Weighted clusters for the mixed-spin (1, 1/2) Heisenberg model on a modulated body-centred cubic lattice, J = (1, 0.5, 0.6)

Spins 1 (A sites) and 1/2 (B sites) sit on an infinite body-centred cubic lattice with a periodic pattern of couplings. Its 3D cell has three sites (A, B1, B2), and B1(−1,1,0) is B1 shifted by (−1,1,0) cells. Each cell's twelve bonds form three symmetry classes:
class 1, J₁ = 1: A–B1, A–B1(−1,1,0), A–B2, A–B2(1,1,0) (making sheets)
class 2, J₂ = 0.5: A–B1(−1,0,0), A–B1(0,1,0), A–B2(1,0,0), A–B2(0,1,0) (making sheets)
class 3, J₃ = 0.6: B1–B2(0,0,1), B1–B2(1,0,1), B1–B2(0,−1,1), B1–B2(1,−1,1) (making sheets)
H = Σ J Sᵢ·Sⱼ counts each bond once, with ħ = 1. Bound the ground-state energy per site, e.

Bounds are rounded outwards (lower ones down, upper ones up). Unless stated otherwise, gaps and percentages come from the printed numbers.

Let c₁, c₂, c₃ be the means of ⟨S·S⟩ over each class. Then e = (4/3)c₁ + (2/3)c₂ + 0.8 c₃. Adding angular momenta shows 2c₁ + 2c₂ ≥ −5/2 on a four-arm star (B1, A, A(1,0,0), A(0,−1,0), A(1,−1,0)), 2c₁ + 2c₃ ≥ −2 on a four-arm star (B1, B2(0,0,1), B2(1,0,1), A, A(1,−1,0)) and 2c₁ + 4c₃ ≥ −5/2 on a six-arm star (B1, B2(0,0,1), B2(1,0,1), B2(0,−1,1), B2(1,−1,1), A, A(1,−1,0)). Multiplying by 1/3, 4/15 and 1/15 and summing gives e ≥ −1.5334.

Any state bounds e from above. These repeat a unit along the given cell vectors, perhaps with commuting or disjoint gates on top, so that interval arithmetic can evaluate them on the infinite lattice.
optimized unit | repeated by | e ≤
six unentangled spins | (1,1,−2) (1,0,0) (0,1,0) | −1.2 + 10⁻⁶
six spins with 24 commuting gates exp(−iθSᶻSᶻ), one a bond, in local axes | (1,1,−2) (1,0,0) (0,1,0) | −1.3387
two 12-site clusters | (2,0,0) (1,1,−2) (0,2,0) | −1.2826
two 12-site clusters joined by four 4-site, two 3-site and one 2-site gate | (2,0,0) (1,1,−2) (0,2,0) | −1.3262

For Anderson's cluster bound, spread one cell's total couplings, 4 for c₁, 2 for c₂ and 2.4 for c₃, over the matching terms in a cluster, to make an operator W. Averaged over its symmetry copies, ⟨W⟩ = 3e in the ground state, so e ≥ λ/3 for its lowest eigenvalue λ. The weights can be tuned, and other terms added with weights that cancel over equivalent places, since neither changes that average. These are six of 50 clusters tried with tuned weights, each the best trade-off of bound and simplicity in its size range, except VI, picked as a weaker contrast:
I, a class-2 bond with four of its 14 neighbours: A, B1(−1,0,0), B2, B2(0,0,1), B1, B1(−1,1,0)
II, a square with four of its 22 neighbours: A, B1, B2(0,0,1), B1(−1,1,0), B1(−1,0,0), B1(0,1,0), B2, B2(1,1,0)
III, a class-2 bond with seven of its 14 neighbours: A, B1(−1,0,0), B2, B2(0,0,1), A(−1,0,0), A(0,−1,0), B1, B1(−1,1,0), B2(−1,−1,1)
IV, a class-2 bond with eight of its 14 neighbours: A, B1(−1,0,0), B2, A(−1,−1,0), B2(0,0,1), A(−1,0,0), A(0,−1,0), B1, B1(−1,1,0), B2(−1,−1,1)
V, a class-2 bond with ten of its 14 neighbours: A, B1(−1,0,0), B2, A(−1,−1,0), B2(0,0,1), A(−1,0,0), A(0,−1,0), B1, B1(−1,1,0), B2(−1,−1,1), B2(−1,0,1), B2(0,−1,1)
VI, A with its eight neighbours and four further sites: A, B1(−1,0,0), B1(0,1,0), B2(1,0,0), B2(0,1,0), B1, B2, B1(−1,1,0), B2(1,1,0), B1(−1,0,−1), B2(1,−1,1), B2(−1,1,1), B1(1,2,−1)

The table has certified lower bounds on e, with the number of free weights in brackets. The gap is from a row's best bound to the best trial state's energy, relative to that energy's magnitude, 1.3387.
cluster | sites | bonds by class | equal weights | tuned weights | added pair terms | added four-site terms | gap | seconds
I | 6 | 3+1+3 | −1.8252 | −1.8210 (2) | none free | none free | 36% | <0.1
II | 8 | 4+2+4 | −1.6192 | −1.6192 (2) | −1.6192 (3) | −1.6191 (5) | 21% | 0.1
III | 9 | 5+5+4 | −1.5924 | −1.5096 (6) | −1.5087 (9) | −1.5087 (20) | 13% | 0.4
IV | 10 | 6+6+4 | −1.5399 | −1.4632 (8) | −1.4613 (17) | −1.4613 (84) | 9.2% | 2
V | 12 | 6+6+8 | −1.5062 | −1.4457 (10) | −1.4364 (25) | not run | 7.3% | 4
VI | 13 | 4+4+4 | −1.6113 | none free | −1.5980 (1) | none free | 19% | 0.7
On V, tuned weights close 36% of the gap from −1.5062 and added pair terms 5.6%. The 12 sites of V beat the 13 of VI by 0.1616.

Number the sites of V from 1 to 12. Each row's terms share its weight evenly.
for | terms | equal weight | mean in a ground state of that W | tuned weight
c₁ | 1–3 | 2/3 | −0.621 | 0.16
c₁ | 1–8, 1–9 | 4/3 | −0.746 | 0.14
c₁ | 2–6, 2–7 | 4/3 | −0.661 | 3.58
c₁ | 3–4 | 2/3 | −0.716 | 0.12
c₂ | 1–2 | 1/3 | −0.493 | 1.04
c₂ | 2–4 | 1/3 | −0.526 | 0.98
c₂ | 3–6, 3–7 | 2/3 | −0.538 | 0.04
c₂ | 6–9, 7–8 | 2/3 | −0.595 | −0.06
c₃ | 2–5 | 0.3 | −0.259 | 0.65
c₃ | 2–10 | 0.3 | −0.249 | 0.61
c₃ | 2–11, 2–12 | 0.6 | −0.256 | 1.26
c₃ | 5–8, 5–9 | 0.6 | −0.296 | −0.06
c₃ | 8–12, 9–11 | 0.6 | −0.288 | −0.06
Equal weights let c₁ be −0.746 on 1–8 but −0.621 on the equivalent 1–3. Tuning gives these two terms the weights 0.070 and 0.16, and both means become −0.671 in a mixture of the tuned W's lowest states. For total Sᶻ = 2, 3, 4, 5, 6, W's lowest levels are −4.3369, −4.3369, −4.3369, −4.3314, −4.3091, and no other sector goes below the least of them. With these rounded weights, interval Cholesky factorization proves W ≥ −4.3369, so e ≥ −1.4457.

That optimum still tells apart operators that the lattice makes equivalent. Added terms equalize the sets (a), (b) and (c) in turn, each the best of up to four tried, using six of the 15 further free weights.
set | added terms | mean just before its turn | weight
(a) | S·S on 1–5 | 0.468 | −0.69
(a) | S·S on 4–10 | 0.491 | 0.06
(a) | S·S on 6–11, 7–12 | 0.490 | 0.63
(b) | S·S on 1–11, 1–12 | 0.463 | −0.74
(b) | S·S on 4–11, 4–12 | 0.475 | 0.21
(b) | S·S on 5–6, 5–7 | 0.489 | 0.38
(b) | S·S on 6–10, 7–10 | 0.486 | 0.15
(c) | S·S on 1–6, 1–7 | 0.966 | −0.29
(c) | S·S on 4–6, 4–7 | 0.987 | 0.29
The 13 earlier weights are now 0.37, 0.45, 3.04, 0.14, 1.01, 0.97, 0.11, −0.09, 0.66, 0.69, 1.4, −0.23, −0.12. With this rounding, W ≥ −4.3158, so e ≥ −1.4386, a gain of 0.0071. With unrounded weights, the three steps bring 48%, 28% and 24% of the gain. The table's −1.4364 comes from a separate certificate, with all 25 free weights tuned to seven decimals.

The best lower bound is the table's entry for V with added pair terms, whose certificate isn't printed. So −1.4364 ≤ e ≤ −1.3387, which is 0.1387 to 0.2364 below the unentangled state's −1.2. Quantum Monte Carlo on 1152 sites at temperature 1/20 gives an uncertified −1.3579 ± 0.0002, 80% of the way from the lower bound to the upper.
uncertified mean | optimum of cluster V | best trial state | difference × coefficient in e
c₁ | −0.6535 | −0.5963 | 0.0763
c₂ | −0.5505 | −0.5107 | 0.0265
c₃ | −0.2475 | −0.2541 | −0.0053
The last column adds up to 0.0975, which differs from cluster V's gap of 0.0977 owing to rounding.

Retuning cluster IV, without added terms, at other values of J₂ gives these bounds, beside its uncertified means:
J₂ | e ≥ | c₁ | c₂ | c₃
−0.1 | −1.1597 | −0.73 | 0.15 | −0.22
0.1 | −1.2132 | −0.71 | −0.38 | −0.28
0.3 | −1.3284 | −0.69 | −0.47 | −0.28
0.7 | −1.6107 | −0.64 | −0.57 | −0.28
0.9 | −1.7674 | −0.62 | −0.60 | −0.27
1.3 | −2.0996 | −0.59 | −0.64 | −0.26
Used as a trial state at another J₂, the original ground state has energy e + ((4/3)c₂)(J₂ − 0.5), which can't be below that row's bound. Since e ≤ −1.3387, J₂ = 1.3 gives c₂ ≥ (−2.0996 + 1.3387)/(16/15) ≥ −0.714 and J₂ = 0.1 gives c₂ ≤ (−1.2132 + 1.3387)/(−8/15) ≤ −0.235.